Zero-energy scattering off a soft barrier

(a) In three dimensions H = −∇² + V (ħ²/2m = 1), with V = 6/r for r < 1 and V = 0 beyond. The regular zero-energy solution with ℓ = 0 has the radial part 1 − a/r outside. Enclose a.
(b) The regular zero-energy solution with ℓ = 1 has the radial part r(1 − a/r³) outside. The rest is as in (a).
(c) The regular zero-energy solution with ℓ = 2 has the radial part r²(1 − a/r⁵) outside. The rest is as in (a).

Bounds are rounded outwards (lower ones down, upper ones up). Gaps and percentages come from the rounded numbers as printed.

(a) Write that part as f. Then f + Kf = 1, where K takes each rⁿ in Vf to (n + 3 − rⁿ⁺²)/((n + 2)(n + 3)). K is positive for the product (f, g) = ∫Vfg r²dr, and a = (1, (1 + K)⁻¹1). The Born terms are mₖ = (1, Kᵏ1).

m₀ = (1, 1) = 3. As K ≥ 0, a ≤ 3.

K1 = 6 − 3r, so m₁ = (1, K1) = 18 − 6 = 12. Schwinger's a ≥ 2(1, g) − (g, (1 + K)g) with constant g gives a ≥ m₀²/(m₀ + m₁) = 3²/15 = 3/5 = 0.6.

m₂ = (K1, K1) = 108 − 72 + 27/2 = 99/2. The same step on m₀ − a = (1, K(1 + K)⁻¹1) gives a ≤ m₀ − m₁²/(m₁ + m₂) = 3 − 12²/(123/2) = 27/41 < 0.65854.

K²1 = 27 − 18r + 3r², so m₃ = (K1, K²1) = 486 − 378 + 108 − 54/5 = 1026/5. With g spanned by 1 and K1, the matrix of 1 + K is M = [[15, 123/2], [123/2, 2547/10]], and b = (m₀, m₁) gives a ≥ b·M⁻¹b = 3/5 + (−3/10)²/(51/20) = 54/85 > 0.63529.

m₄ = (K²1, K²1) = 2187 − 1944 + 729 − 648/5 + 9 = 4257/5. Now the matrix of K + K² is M = [[123/2, 2547/10], [2547/10, 5283/5]], and b = (m₁, m₂) gives a ≤ m₀ − b·M⁻¹b = 3 − [96/41 + (−81/410)²/(3627/2050)] = 513/806 < 0.63648.

So 0.63529 ≤ a ≤ 0.63648, a gap of 0.19% of a itself. Numerically (uncertified) a ≈ 0.636256. On the same scale the lower bounds 0.60000 and 0.63529 miss it by 5.7% and 0.15%, and the upper bounds 3.00000, 0.65854 and 0.63648 by 372%, 3.5% and 0.035%. The partial sums of the Born series Σ(−1)ᵏmₖ are 3.00, −9.00, 40.5, −165 and 687, and it diverges, since its terms have begun to grow.

(b) Write that part as rf. Then f + Kf = 1, where K takes each rⁿ in Vf to ((n + 5)/3 − rⁿ⁺²)/((n + 2)(n + 5)). K is positive for the product (f, g) = (1/3)∫Vfg r⁴dr, and a = (1, (1 + K)⁻¹1).

m₀ = (1, 1) = 1/2. As K ≥ 0, a ≤ 1/2 = 0.5.

K1 = 2 − 3r/2, so m₁ = (1, K1) = 1 − 3/5 = 2/5. Schwinger's a ≥ 2(1, g) − (g, (1 + K)g) with constant g gives a ≥ m₀²/(m₀ + m₁) = (1/2)²/(9/10) = 5/18 > 0.277777.

m₂ = (K1, K1) = 2 − 12/5 + 3/4 = 7/20. The same step on m₀ − a = (1, K(1 + K)⁻¹1) gives a ≤ m₀ − m₁²/(m₁ + m₂) = 1/2 − (2/5)²/(3/4) = 43/150 < 0.286667.

K²1 = 5/2 − 3r + 9r²/10, so m₃ = (K1, K²1) = 5/2 − 39/10 + 21/10 − 27/70 = 11/35. With g spanned by 1 and K1, the matrix of 1 + K is M = [[9/10, 3/4], [3/4, 93/140]], and b = (m₀, m₁) gives a ≥ b·M⁻¹b = 5/18 + (−1/60)²/(11/280) = 47/165 > 0.284848.

m₄ = (K²1, K²1) = 25/8 − 6 + 9/2 − 54/35 + 81/400 = 797/2800. Now the matrix of K + K² is M = [[3/4, 93/140], [93/140, 1677/2800]], and b = (m₁, m₂) gives a ≤ m₀ − b·M⁻¹b = 1/2 − [16/75 + (−3/700)²/(207/19600)] = 983/3450 < 0.284928.

So 0.284848 ≤ a ≤ 0.284928, a gap of 0.028% of a itself. Numerically (uncertified) a ≈ 0.2849189. On the same scale the lower bounds 0.277777 and 0.284848 miss it by 2.5% and 0.025%, and the upper bounds 0.500000, 0.286667 and 0.284928 by 75%, 0.61% and 0.0032%. The partial sums of the Born series Σ(−1)ᵏmₖ are 0.500, 0.100, 0.450, 0.136 and 0.420.

(c) Write that part as r²f. Then f + Kf = 1, where K takes each rⁿ in Vf to ((n + 7)/5 − rⁿ⁺²)/((n + 2)(n + 7)). K is positive for the product (f, g) = (1/5)∫Vfg r⁶dr, and a = (1, (1 + K)⁻¹1).

m₀ = (1, 1) = 1/5. As K ≥ 0, a ≤ 1/5 = 0.2.

K1 = 6/5 − r, so m₁ = (1, K1) = 6/25 − 6/35 = 12/175. Schwinger's a ≥ 2(1, g) − (g, (1 + K)g) with constant g gives a ≥ m₀²/(m₀ + m₁) = (1/5)²/(47/175) = 7/47 > 0.1489361.

m₂ = (K1, K1) = 36/125 − 72/175 + 3/20 = 93/3500. The same step on m₀ − a = (1, K(1 + K)⁻¹1) gives a ≤ m₀ − m₁²/(m₁ + m₂) = 1/5 − (12/175)²/(333/3500) = 39/259 < 0.1505792.

K²1 = 21/25 − 6r/5 + 3r²/7, so m₃ = (K1, K²1) = 126/625 − 342/875 + 9/35 − 2/35 = 47/4375. With g spanned by 1 and K1, the matrix of 1 + K is M = [[47/175, 333/3500], [333/3500, 653/17500]], and b = (m₀, m₁) gives a ≥ b·M⁻¹b = 7/47 + (−3/1316)²/(19/5264) = 20/133 > 0.1503759.

m₄ = (K²1, K²1) = 441/3125 − 216/625 + 81/250 − 24/175 + 27/1225 = 1353/306250. Now the matrix of K + K² is M = [[333/3500, 653/17500], [653/17500, 4643/306250]], and b = (m₁, m₂) gives a ≤ m₀ − b·M⁻¹b = 1/5 − [64/1295 + (−1/3108)²/(859/1631700)] = 3617/24052 < 0.1503826.

So 0.1503759 ≤ a ≤ 0.1503826, a gap of 0.0045% of a itself. Numerically (uncertified) a ≈ 0.15038203. On the same scale the lower bounds 0.1489361 and 0.1503759 miss it by 0.96% and 0.0041%, and the upper bounds 0.2000000, 0.1505792 and 0.1503826 by 33%, 0.13% and 0.00038%. The partial sums of the Born series Σ(−1)ᵏmₖ are 0.200, 0.131, 0.158, 0.147 and 0.152.